Stability against breakup of d p d̄ p̄

Four point charges move in continuous three-dimensional space, with H = Σ pᵢ²/2mᵢ + Σᵢ<ⱼ qᵢqⱼ/rᵢⱼ and ħ = 1. Particles 1 to 4 are d, d̄, p, p̄, with charges +1, −1, +1, −1 and masses 17.75, 17.75, 8.88, 8.88 in muon masses, so that energies are in muonic hartree. Only Coulomb forces act, and nothing decays. E is the bottom of the spectrum, at zero total momentum. Labels such as 12 name groups of particles. Is there a bound state, and by how much?

All bounds are rounded outwards (lower ones down, upper ones up), with T and the required −V rounded up. Percentages come from the printed numbers and, except the first trial function's, are rounded down.

By the HVZ theorem the continuum starts at the lowest breakup into two fragments. A trial energy proves binding only against lower bounds on those. A fragment with no attraction counts as 0, and a pair with attraction −g/r and ν = 1/mᵢ + 1/mⱼ has −g²/(2ν). Triples are bounded below by a verified local energy (Barta) or by their pairs. Upper bounds come from Gaussians or from their own breakups. Rounded outwards:
12 (d d̄): g = 1, ν = 1/17.75 + 1/17.75, energy −4.4375
14 (d p̄), 23: g = 1, ν = 1/17.75 + 1/8.88, energy [−2.9595, −2.9594]
34 (p p̄): g = 1, ν = 1/8.88 + 1/8.88, energy −2.22
123 (d d̄ p), 124: [−4.4444, −4.4375], not shown to be below its pair 12
134 (d p p̄), 234: [−2.9654, −2.9594], not shown to be below its pair 14

The breakups, up to symmetry, are:
fragments | their charges | energy
12 + 34 | 0, 0 | −6.6575
14 + 23 | 0, 0 | [−5.9190, −5.9188]
123 + 4 | +1, −1 | [−4.4444, −4.4375]
134 + 2 | +1, −1 | [−2.9654, −2.9594]
13 + 24 | +2, −2 | 0
The lowest is 12 + 34.

A first trial function is exp(−Σ aᵢⱼrᵢⱼ²), with a₁₂ = 22, a₁₄ = a₂₃ = 0.067, a₃₄ = 5.5 and the rest zero. Its kinetic energy is (3/2)Σaν ≈ (3/2)(22 × 0.1127 + 2 × 0.067 × 0.1690 + 5.5 × 0.2252) ≈ 5.61. Each ⟨1/r⟩ is √(8/(πΩ)), where Ω is the pair's resistance in a network of conductances aᵢⱼ: Ω₁₂ = 0.04539, Ω₁₃ = Ω₂₄ = 7.519, Ω₁₄ = Ω₂₃ = 7.519, Ω₃₄ = 0.1807. The potential energy is −7.490 + 2 × 0.5820 − 2 × 0.5820 − 3.754 ≈ −11.24. The total, about −5.63, is 15% short of −6.6575.

Sums of such Gaussians, symmetrized and with every aᵢⱼ locally optimized as a random search adds terms, under a growing cap on their widths, give in ball arithmetic the upper bounds U. Margins are relative, and rounded down.
Gaussians | U | margin below −6.6575 | seconds
1 | −5.62 | −15.6% | 0.1
3 | −6.42 | −3.57% | 0.7
8 | −6.61 | −0.714% | 1.7
20 | −6.6493 | −0.124% | 3.5
60 | −6.6622 | 0.0705% | 7.0
200 | −6.6648 | 0.109% | 23
With one Gaussian, this search didn't improve on the function above.

U first passes −6.6575 with 60 Gaussians. The system is bound, by at least 0.00730. A separate splitting of H into triples gives E ≥ −7.331, so the binding energy is at most 0.674.

In the last trial state (⟨1/r⟩ is rounded so as to raise the energy, and ⟨r⟩ is uncertified):
pairs | qᵢqⱼ | ⟨1/r⟩ | ⟨r⟩ | ⟨r⟩ of the pair alone
12 | −1 | 8.5251 | 0.181 | 0.169
13, 24 | +1 | 1.4522 | 1.35 | –
14, 23 | −1 | 1.6876 | 1.34 | 0.253
34 | −1 | 4.3336 | 0.346 | 0.338
Its potential energy is thus V ≤ −13.329, and its kinetic energy is found to be T ≤ 38.055/m₁ + 38.055/m₂ + 10.555/m₃ + 10.555/m₄. For other masses the same state, best dilated, gives E ≤ −V²/(4T). That proves binding if it's below each breakup whose fragments don't have opposite charges, since a 1/r tail binds any that do. For example:
change | T | E ≤ | those breakups ≥ | verdict
m₁ × 0.5 | 8.8091 | −5.042 | −5.179 (12 + 34) | undecided
m₁ × 0.9 | 6.9034 | −6.433 | −6.424 (12 + 34) | bound
m₁ × 1.1 | 6.4703 | −6.864 | −6.869 (12 + 34) | undecided
m₁ × 2 | 5.5932 | −7.940 | −8.137 (12 + 34) | undecided
m₃ × 0.5 | 7.8538 | −5.655 | −5.918 (12 + 34) | undecided
m₃ × 0.9 | 6.7973 | −6.534 | −6.541 (12 + 34) | undecided
m₃ × 1.1 | 6.5571 | −6.773 | −6.764 (12 + 34) | bound
m₃ × 2 | 6.0709 | −7.316 | −7.399 (14 + 23) | undecided
At the original masses it's enough that −V ≥ 13.323 > √(4 × 6.6652 × 6.6575). The repulsions add up to at most 2.905 and can only raise thresholds, so they could all be 0.20% stronger.

Suppose that only one level of the trial state's symmetry lay below ρ = −6.6575, which isn't proved. With the state's variance of 1.15 and ρ − U ≥ 0.00738, Temple's inequality would give E ≥ −6.664882 − 1.15/0.00738 ≥ −163, no better than −7.331. A further calculation, which weights the residual by the inverse kinetic energy (Lehmann and Goerisch), would give −6.840. Without the hypothesis, this shows only that some level lies between that value and ρ.